Bound states of a waveguide junction with three leads

· · · · · ← A →
· · · · · · B ·
· · · · · · C ·
· · · · · D E F
· · · G H I · ·
· J K L · M · ·
← N · O · · · ·

The lettered columns are 2, 3, 2, 3, 2, 2 and 2 wide, and the rows, from the top, 3, 2, 2, 3, 2, 3 and 3 high. Each arrow continues its row or column to infinity. With hard walls, bound the eigenvalues λₙ of −∇² below the continuum.

Bounds are rounded outwards (lower ones down, upper ones up). Gaps and binding energies come from the printed numbers.

The leads are 3 wide, so the continuum's edge is π²/9 = 1.096623. Hersch's method gives each shared border its own number p, and adds p∫ψ² over that border to the energy on one side and −p∫ψ² on the other, which changes nothing in total. Each piece then separates into intervals with these Robin coefficients at their ends (∞ at walls), and λ₁ is at least the lowest piece's level. The table gives each interval's two coefficients and its ground state, with rounded constants and coordinates measured within the piece, and adds up the exact levels, each rounded down.

piece | x ends: ground state | y ends: ground state | level ≥
A | (0.31, 0.31): cos(0.530x − 0.53) | (1.21, ∞): sin(0.844(3−y)) | 0.280 + 0.712 = 0.992
B | (∞, ∞): sin(πx/2) | (0.98, −1.21): cosh(1.21y + 1.1) | 2.467 − 1.469 = 0.998
C | (∞, ∞): sin(πx/2) | (−1.05, −0.98): cosh(1.21(2−y) − 1.1) | 2.467 − 1.476 = 0.991
D | (∞, −0.19): sin(0.641x) | (0.67, ∞): sin(0.764(3−y)) | 0.411 + 0.583 = 0.994
E | (0.19, 0.56): cos(0.558x − 0.33) | (∞, 1.05): sin(0.825y) | 0.311 + 0.680 = 0.991
F | (−0.56, ∞): sinh(0.304(2−x)) | (∞, ∞): sin(πy/3) | −0.093 + 1.096 = 1.003
G | (∞, −0.25): sin(0.583x) | (0.04, ∞): sin(0.810(2−y)) | 0.339 + 0.656 = 0.995
H | (0.25, −1.21): cosh(1.21x + 0.21) | (∞, ∞): sin(πy/2) | −1.467 + 2.467 = 1.000
I | (1.21, ∞): sin(1.18(2−x)) | (1.21, −0.67): sinh(0.639y + 0.59) | 1.400 − 0.408 = 0.992
J | (∞, −0.02): sin(0.772x) | (0.22, ∞): sin(0.635(3−y)) | 0.596 + 0.402 = 0.998
K | (0.02, −0.25): cosh(0.323x + 0.062) | (∞, ∞): sin(πy/3) | −0.105 + 1.096 = 0.991
L | (0.25, ∞): sin(0.918(2−x)) | (1.21, −0.04): sin(0.386y + 0.31) | 0.843 + 0.149 = 0.992
M | (∞, ∞): sin(πx/2) | (∞, −1.21): sinh(1.21y) | 2.467 − 1.460 = 1.007
N | (0.31, ∞): sin(0.944(2−x)) | (∞, −0.22): sin(0.325y) | 0.891 + 0.105 = 0.996
O | (∞, ∞): sin(πx/2) | (∞, −1.21): sinh(1.21y) | 2.467 − 1.460 = 1.007

The leads at A and N, with p = −0.31, have π²/9 − 0.31² ≥ 1.000. So λ₁ ≥ 0.991.

Cutting off a lead 1.5 widths down with a Robin wall of coefficient κ leaves a tail that costs at least its threshold minus κ². So λₙ is at least the smaller of that and the cut region's n-th level, which finite elements bound by Lehmann–Goerisch. The same functions, with tails that decay at the rate κ, give upper bounds. Binding is the edge minus the upper bound.

n | κ | lower | upper | binding/edge | gap/binding
1 | 0.2304 | 1.04350 | 1.04352 | 4.84% | 0.038%

Neumann cuts at the arrows' tails leave level 2 at or above 1.148, so exactly one level lies below the edge. The maps give the trial probabilities in percent (uncertified).

n = 1, with 63% in the leads:
 ·  ·  ·  ·  · 36  ·
 ·  ·  ·  ·  ·  1  ·
 ·  ·  ·  ·  · <1  ·
 ·  ·  ·  · <1 <1 <1
 ·  · <1 <1 <1  ·  ·
<1 <1 <1  · <1  ·  ·
<1  · <1  ·  ·  ·  ·